Free energy of dense polymers with rings on the square lattice

Each edge of the infinite square lattice is empty (0) or carries a bond (1). A vertex has Boltzmann weight 2 with one bond or two bonds in line; 1 with two bonds at a right angle; and is otherwise forbidden. Bound κ = lim Z^(1/N), where Z sums these weights on a rectangle of N vertices, with the outgoing edges free. The free energy per vertex is −kT ln κ.

Bounds are rounded outwards (lower ones down, upper ones up), and the gaps between them come from the printed numbers.

Let λₙ and μₙ be the growth factors of Z per row on an open strip and on a cylinder, with rows of n vertices. Building Z column by column instead uses a matrix S that is symmetric, because the weights are mirror symmetric. Rayleigh's principle for S, with half of a strip as trial vector, gives κ^(n−m) ≥ λₙ/λₘ for even m < n, and tr Sⁿ gives κⁿ ≤ μₙ for even n (Calkin–Wilf).

Each growth factor is the top eigenvalue of a transfer matrix T, in which a row stands for the n edges that lead to the next. Rows equivalent under spatial symmetry form one class. Entry (i, j) sums the weights of all rows of class j that can follow one of class i. Rows that are forbidden, or that nothing can follow, are left out.

With no vertices a row is one free edge, so λ₀ = 2.
Strip of 1, on 0, 1: T = [6 4; 4 2], so λ₁ = 4 + 2√5 ≈ 8.4721.
Strip of 2, on 00, 01, 11: T = [20 20 10; 10 14 6; 10 12 4] has the characteristic factor x³ − 38x² + 44x + 120, so λ₂ ≈ 36.712.
Cylinder of 2, joined both ways round, on 00, 01, 11: T = [12 8 6; 4 6 4; 6 8 4] has the characteristic factor x³ − 22x² + 44x + 56, so μ₂ ≈ 19.611.
Strip of 3, on 000, 001, 010, 011, 101, 111: T = [64 72 24 52 14 24; 36 30 26 40 4 14; 24 52 8 24 24 18; 26 40 12 26 14 12; 14 8 24 28 0 8; 24 28 18 24 8 8] maps (59, 35, 32, 29, 18, 25) to (9424, 5588, 5070, 4624, 2886, 4012), so 5070/32 ≤ λ₃ ≤ 4012/25. Numerically, λ₃ ≈ 159.59.
Cylinder of 3, on 000, 001, 011, 111: T = [32 48 30 14; 16 28 22 10; 10 22 20 8; 14 30 24 8] has the characteristic factor x³ − 88x² + 496x + 1664, so μ₃ ≈ 81.678.
Strip of 4, on 0000, 0001, 0010, 0011, 0101, 0110, 0111, 1001, 1011, 1111: T = [208 224 176 184 64 68 124 68 76 58; 112 116 124 94 46 62 94 32 36 34; 88 124 100 110 70 32 76 38 70 42; 92 94 110 90 48 48 74 24 42 28; 32 46 70 48 58 28 58 12 34 24; 68 124 64 96 56 16 48 58 84 36; 62 94 76 74 58 24 52 34 52 24; 68 64 76 48 24 58 68 16 16 20; 38 36 70 42 34 42 52 8 20 16; 58 68 84 56 48 36 48 20 32 16] maps (42, 25, 23, 21, 12, 20, 17, 15, 11, 15) to (29210, 17206, 16148, 14670, 8268, 13586, 11758, 10532, 7700, 10248), so 13586/20 ≤ λ₄ ≤ 10532/15. Numerically, λ₄ ≈ 694.08.
Cylinder of 4, on 0000, 0001, 0011, 0101, 0111, 1111: T = [112 192 176 16 96 34; 48 112 96 24 70 24; 44 96 90 16 64 20; 8 48 32 34 48 16; 24 70 64 24 56 16; 34 96 80 32 64 16] maps (31, 17, 15, 7, 11, 14) to (11020, 6106, 5442, 2534, 3902, 5038), so 3902/11 ≤ μ₄ ≤ 5442/15. Numerically, μ₄ ≈ 358.67.

Each eigenvalue lies between a Rayleigh quotient and the largest ratio (Tv)ᵢ/vᵢ of a positive vector (Collatz–Wielandt), and what follows uses those enclosures unrounded, or the exact values. The table skips some odd n, takes the best m, and gives the least gap so far in ln κ over the estimated entropy, Δ ≈ 0.916 per vertex.
n | m | κ ≥ | κ ≤ | gap/Δ | time
1 | 0 | 4.2360 | – | – | <0.01 s
2 | 0 | 4.2844 | 4.4284 | 3.6% | <0.01 s
3 | 2 | 4.3471 | – | 2.0% | <0.01 s
4 | 2 | 4.3480 | 4.3519 | 0.098% | <0.01 s
5 | 4 | 4.3493 | – | 0.065% | <0.01 s
6 | 4 | 4.34933 | 4.34949 | 0.0040% | <0.01 s
8 | 6 | 4.3493539 | 4.3493631 | 0.00023% | <0.01 s
10 | 8 | 4.34935437 | 4.34935503 | 1.7×10⁻⁵% | 0.01 s
12 | 10 | 4.349354387 | 4.349354438 | 1.3×10⁻⁶% | 0.04 s
14 | 12 | 4.3493543880 | 4.3493543921 | 1.0×10⁻⁷% | 0.2 s

Parity matters here: μ₃^(1/3) = 4.339 is below κ.

Altogether 1.47002741753 ≤ ln κ ≤ 1.47002741848. With all weights raised to the powers 1 ∓ 0.0001, μ₁₄ gives κ ≤ 4.3491135658 and κ ≤ 4.3495952356. As ln κ is convex in that power, chords to κ ≥ 4.3493543880 bound its slope, the mean log weight per vertex: 0.553711 ≤ ⟨ln w⟩ ≤ 0.553740. So the entropy has 0.916287 ≤ ln κ − ⟨ln w⟩ ≤ 0.916317.